Stacking of close-packed layers, with J₁, J₂, J₃, K and L

An infinite stack of close-packed layers has each layer in position A, B or C, unlike the one below. Let σᵢ = +1 if the step to layer i is A→B, B→C or C→A, and −1 otherwise. The energy is the sum over i of w = −J₁σᵢ₋₁σᵢ − J₂σᵢ₋₂σᵢ − J₃σᵢ₋₃σᵢ − Kσᵢ₋₅σᵢ₋₃σᵢ₋₂σᵢ − Lσᵢ₋₅σᵢ₋₄σᵢ₋₁σᵢ. Bound the least energy per layer, E₀, over all sequences, for (J₁, J₂, J₃, K, L) = (7, 7, −4, 3, −7), (5, −6, −5, −4, 2) and (−2, −2, 3, −3, −1).

Call a layer h if its two neighbours have the same position, and c otherwise. Then σ changes sign exactly at the h layers, so the letters fix every term. A sequence is a walk v → v′ on 16 states, the last four symbols, and w(x) is the cost of appending x. For any function u, u(v′) − u(v) telescopes, so E₀ ≥ min [w + u(v′) − u(v)] over all steps. Any cycle's mean cost is an upper bound, and the best u reaches the minimum mean cycle.

For (7, 7, −4, 3, −7), no step is cheaper than appending c to hhhc, so E₀ ≥ −7 − 7 − 4 − 3 − 7 = −28. Let fₖ(v) = min [w + fₖ₋₁(v′)], with f₀ = 0, be the least cost of k steps from v.

v | w(c) | w(h) | f₁ | f₂ | f₃ | f₄ | f₅ | f₆ | f₇
cccc | −6 | 6 | −6 | −12 | −18 | −24 | −34 | −54 | −70
ccch | 6 | −6 | −6 | −20 | −28 | −40 | −60 | −76 | −90
cchc | −14 | 14 | −14 | −14 | −28 | −42 | −42 | −56 | −70
cchh | 14 | −14 | −14 | −22 | −34 | −54 | −70 | −84 | −90
chcc | 0 | 0 | 0 | −14 | −28 | −28 | −42 | −56 | −56
chch | 0 | 0 | 0 | −22 | −22 | −36 | −50 | −54 | −64
chhc | −8 | 8 | −8 | −28 | −42 | −48 | −54 | −60 | −66
chhh | 8 | −8 | −8 | −20 | −40 | −56 | −70 | −76 | −82
hccc | −14 | 14 | −14 | −20 | −26 | −32 | −38 | −48 | −68
hcch | −14 | 14 | −14 | −28 | −28 | −42 | −56 | −56 | −70
hchc | −22 | 22 | −22 | −22 | −36 | −50 | −50 | −64 | −78
hchh | −6 | 6 | −6 | −14 | −34 | −48 | −54 | −64 | −70
hhcc | −20 | 20 | −20 | −34 | −40 | −46 | −52 | −58 | −68
hhch | −8 | 8 | −8 | −30 | −30 | −44 | −58 | −58 | −72
hhhc | −28 | 28 | −28 | −48 | −62 | −68 | −74 | −80 | −86
hhhh | 0 | 0 | 0 | −28 | −48 | −62 | −68 | −74 | −80

Cutting the walk into free pieces of k steps gives E₀ ≥ min fₖ/k = −28, −24, −62/3, −17, −74/5, −14, −90/7. Karp's algorithm finds the cycle (cccchhhh) = 24R, which gives E₀ ≤ −21/2, leaving gaps of 76%, 59%, 44%, 28%, 19%, 15%, 10%. Gaps are relative to the full range of the energy per layer, from the minimum to the maximum mean cycle, 23. Take u = min [fₖ + (21/2)k] over k = 0 to 7. Then no excess Δ = w + u(v′) − u(v) + 21/2 is negative:

v | u | Δ(c) | Δ(h)
cccc | 0 | 9/2 | 0
ccch | −33/2 | 59/2 | 0
cchc | −7/2 | 0 | 27
cchh | −21 | 35 | 0
chcc | 0 | 7 | 7/2
chch | −1 | 0 | 11/2
chhc | −21/2 | 0 | 20
chhh | −35/2 | 11/2 | 0
hccc | −7/2 | 0 | 23/2
hcch | −7 | 0 | 21/2
hchc | −23/2 | 0 | 43
hchh | −6 | 0 | 5
hhcc | −13 | 0 | 73/2
hhch | −9 | 0 | 43/2
hhhc | −61/2 | 0 | 60
hhhh | −20 | 0 | 21/2

Δ vanishes along hhhh → hhhc → hhcc → hccc → cccc → ccch → cchh → chhh → hhhh, which repeats (cccchhhh), the polytype 24R with layers ABCABCBCBCABCACACABCABAB, so E₀ = (2L − J₂)/2 = −21/2. No other cycle ties. A cheapest fault, …(cccchhhh) ccccchhhh (cccchhhh)…, pays 9/2 on cccc → cccc. Now vary J₂ alone. As E₀ is concave, certificates at the crossings and limits (not shown) prove the whole table.

a ground state | E₀ | range
(ch) = 4H | 4 + J₂ | J₂ ≤ −63/2
(cchch) = 15R | (3J₂ − 43)/5 | −63/2 ≤ J₂ ≤ −23/2
(cch) = 6H | (J₂ − 35)/3 | −23/2 ≤ J₂ ≤ 28/5
(cccchhhh) = 24R | (−14 − J₂)/2 | 28/5 ≤ J₂ ≤ 16
(c) = 3C | 1 − J₂ | J₂ ≥ 16

For (5, −6, −5, −4, 2), no step is cheaper than appending c to ccch, so E₀ ≥ −5 − 6 − 5 − 4 − 2 = −22.

v | w(c) | w(h) | f₁ | f₂ | f₃ | f₄ | f₅ | f₆ | f₇
cccc | 8 | −8 | −8 | −30 | −32 | −42 | −48 | −58 | −60
ccch | −22 | 22 | −22 | −24 | −34 | −40 | −50 | −52 | −66
cchc | −2 | 2 | −2 | −12 | −18 | −28 | −30 | −44 | −46
cchh | −12 | 12 | −12 | −22 | −34 | −44 | −46 | −56 | −62
chcc | 0 | 0 | 0 | −10 | −26 | −28 | −38 | −44 | −54
chch | −14 | 14 | −14 | −20 | −22 | −30 | −46 | −48 | −58
chhc | −10 | 10 | −10 | −22 | −32 | −34 | −44 | −50 | −60
chhh | −4 | 4 | −4 | −6 | −24 | −30 | −32 | −40 | −56
hccc | 4 | −4 | −4 | −26 | −28 | −38 | −44 | −54 | −56
hcch | −10 | 10 | −10 | −12 | −22 | −28 | −38 | −40 | −54
hchc | −6 | 6 | −6 | −8 | −16 | −32 | −34 | −44 | −50
hchh | 0 | 0 | 0 | −10 | −22 | −32 | −34 | −44 | −50
hhcc | 12 | −12 | −12 | −22 | −24 | −34 | −40 | −50 | −52
hhch | −18 | 18 | −18 | −24 | −26 | −34 | −50 | −52 | −62
hhhc | 2 | −2 | −2 | −20 | −26 | −28 | −36 | −52 | −54
hhhh | −8 | 8 | −8 | −10 | −28 | −34 | −36 | −44 | −60

So E₀ ≥ min fₖ/k = −22, −15, −34/3, −11, −10, −29/3, −66/7. Karp's algorithm finds the cycle (ccchch) = 18R, which gives E₀ ≤ −22/3, leaving gaps of 88%, 46%, 24%, 22%, 16%, 14%, 13%. Gaps are relative to the full range, 50/3. Take u = min [fₖ + (22/3)k] over k = 0 to 7. Then no excess Δ = w + u(v′) − u(v) + 22/3 is negative:

v | u | Δ(c) | Δ(h)
cccc | −46/3 | 46/3 | 0
ccch | −44/3 | 0 | 88/3
cchc | 0 | 4/3 | 0
cchh | −44/3 | 0 | 88/3
chcc | −4 | 0 | 26/3
chch | −28/3 | 0 | 28
chhc | −10 | 0 | 14
chhh | −14/3 | 0 | 22/3
hccc | −34/3 | 22/3 | 0
hcch | −8/3 | 0 | 16/3
hchc | −8/3 | 0 | 20/3
hchh | −8/3 | 0 | 16/3
hhcc | −22/3 | 46/3 | 0
hhch | −40/3 | 0 | 36
hhhc | −8 | 10 | 0
hhhh | −26/3 | 0 | 46/3

Δ vanishes along chch → hchc → chcc → hccc → ccch → cchc → chch, which repeats (ccchch), the polytype 18R with layers ABCABACABCACBCABCB, so E₀ = (J₂ + J₃ + K − J₁ − L)/3 = −22/3. No other cycle ties. A cheapest fault, …(ccchch) ccchccchch (ccchch)…, pays 4/3 on cchc → chcc. Now vary J₂ alone.

a ground state | E₀ | range
(ch) = 4H | 2 + J₂ | J₂ ≤ −11
(ccchch) = 18R | (J₂ − 16)/3 | −11 ≤ J₂ ≤ −5
(ccch) = 8H | −7 | −5 ≤ J₂ ≤ 1
(cccch) = 10H | (−34 − J₂)/5 | 1 ≤ J₂ ≤ 11
(c) = 3C | 2 − J₂ | J₂ ≥ 11

For (−2, −2, 3, −3, −1), no step is cheaper than appending h to cchc, so E₀ ≥ −2 − 2 − 3 − 3 − 1 = −11.

v | w(c) | w(h) | f₁ | f₂ | f₃ | f₄ | f₅ | f₆ | f₇ | f₈ | f₉ | f₁₀
cccc | 5 | −5 | −5 | −6 | −15 | −22 | −23 | −28 | −29 | −38 | −39 | −42
ccch | 1 | −1 | −1 | −10 | −17 | −18 | −23 | −24 | −33 | −34 | −37 | −44
cchc | 11 | −11 | −11 | −18 | −19 | −24 | −25 | −34 | −35 | −38 | −45 | −46
cchh | −5 | 5 | −5 | −10 | −11 | −14 | −21 | −22 | −27 | −28 | −37 | −38
chcc | −1 | 1 | −1 | −4 | −9 | −14 | −19 | −26 | −27 | −32 | −33 | −42
chch | 7 | −7 | −7 | −8 | −13 | −14 | −23 | −24 | −27 | −34 | −35 | −40
chhc | 5 | −5 | −5 | −6 | −9 | −16 | −17 | −22 | −23 | −32 | −33 | −36
chhh | 1 | −1 | −1 | −8 | −17 | −18 | −21 | −28 | −29 | −34 | −35 | −44
hccc | −3 | 3 | −3 | −8 | −9 | −18 | −25 | −26 | −31 | −32 | −41 | −42
hcch | 5 | −5 | −5 | −10 | −15 | −16 | −19 | −26 | −29 | −32 | −33 | −42
hchc | 3 | −3 | −3 | −10 | −11 | −16 | −17 | −26 | −27 | −30 | −37 | −38
hchh | −1 | 1 | −1 | −6 | −7 | −16 | −17 | −20 | −27 | −28 | −33 | −34
hhcc | 3 | −3 | −3 | −8 | −13 | −18 | −19 | −22 | −29 | −32 | −35 | −38
hhch | −1 | 1 | −1 | −4 | −11 | −12 | −17 | −18 | −27 | −28 | −31 | −38
hhhc | 9 | −9 | −9 | −10 | −13 | −20 | −21 | −26 | −27 | −36 | −37 | −40
hhhh | −7 | 7 | −7 | −16 | −17 | −20 | −27 | −28 | −33 | −34 | −43 | −44

So E₀ ≥ min fₖ/k = −11, −9, −19/3, −6, −27/5, −17/3, −5, −19/4, −5, −23/5. Karp's algorithm finds the cycle (chchhhh) = 14H, which gives E₀ ≤ −27/7, leaving gaps of 66%, 47%, 23%, 20%, 14%, 17%, 11%, 8.2%, 11%, 6.8%. Gaps are relative to the full range, 76/7. Take u = min [fₖ + (27/7)k] over k = 0 to 10. Then no excess Δ = w + u(v′) − u(v) + 27/7 is negative:

v | u | Δ(c) | Δ(h)
cccc | −50/7 | 62/7 | 0
ccch | −6 | 0 | 46/7
cchc | −76/7 | 156/7 | 0
cchh | −16/7 | 0 | 40/7
chcc | −24/7 | 0 | 34/7
chch | −26/7 | 82/7 | 0
chhc | −8/7 | 52/7 | 0
chhh | −38/7 | 36/7 | 0
hccc | −44/7 | 0 | 50/7
hcch | −24/7 | 10/7 | 0
hchc | −20/7 | 44/7 | 0
hchh | −4/7 | 16/7 | 0
hhcc | −18/7 | 22/7 | 0
hhch | 0 | 0 | 30/7
hhhc | −36/7 | 108/7 | 0
hhhh | −58/7 | 0 | 76/7

Δ vanishes along hhhh → hhhc → hhch → hchc → chch → hchh → chhh → hhhh, which repeats (chchhhh), the polytype 14H with layers ABCBABABACABAB, so E₀ = (3J₁ + J₂ − J₃ + 5K + L)/7 = −27/7. No other cycle ties. A cheapest fault, …(chchhhh) chchhchchhhh (chchhhh)…, pays 16/7 on hchh → chhc. Now vary J₃ alone.

a ground state | E₀ | range
(cch) = 6H | (8 + 3J₃)/3 | J₃ ≤ −26/3
(cchch) = 15R | (3J₃ − 4)/5 | −26/3 ≤ J₃ ≤ −6
(cchchhhhch) = 10H | (J₃ − 16)/5 | −6 ≤ J₃ ≤ −2/3
(chchhhh) = 14H | (−24 − J₃)/7 | −2/3 ≤ J₃ ≤ 4
(chchh) = 10H | (−8 − 3J₃)/5 | 4 ≤ J₃ ≤ 22/3
(chh) = 9R | (4 − 3J₃)/3 | J₃ ≥ 22/3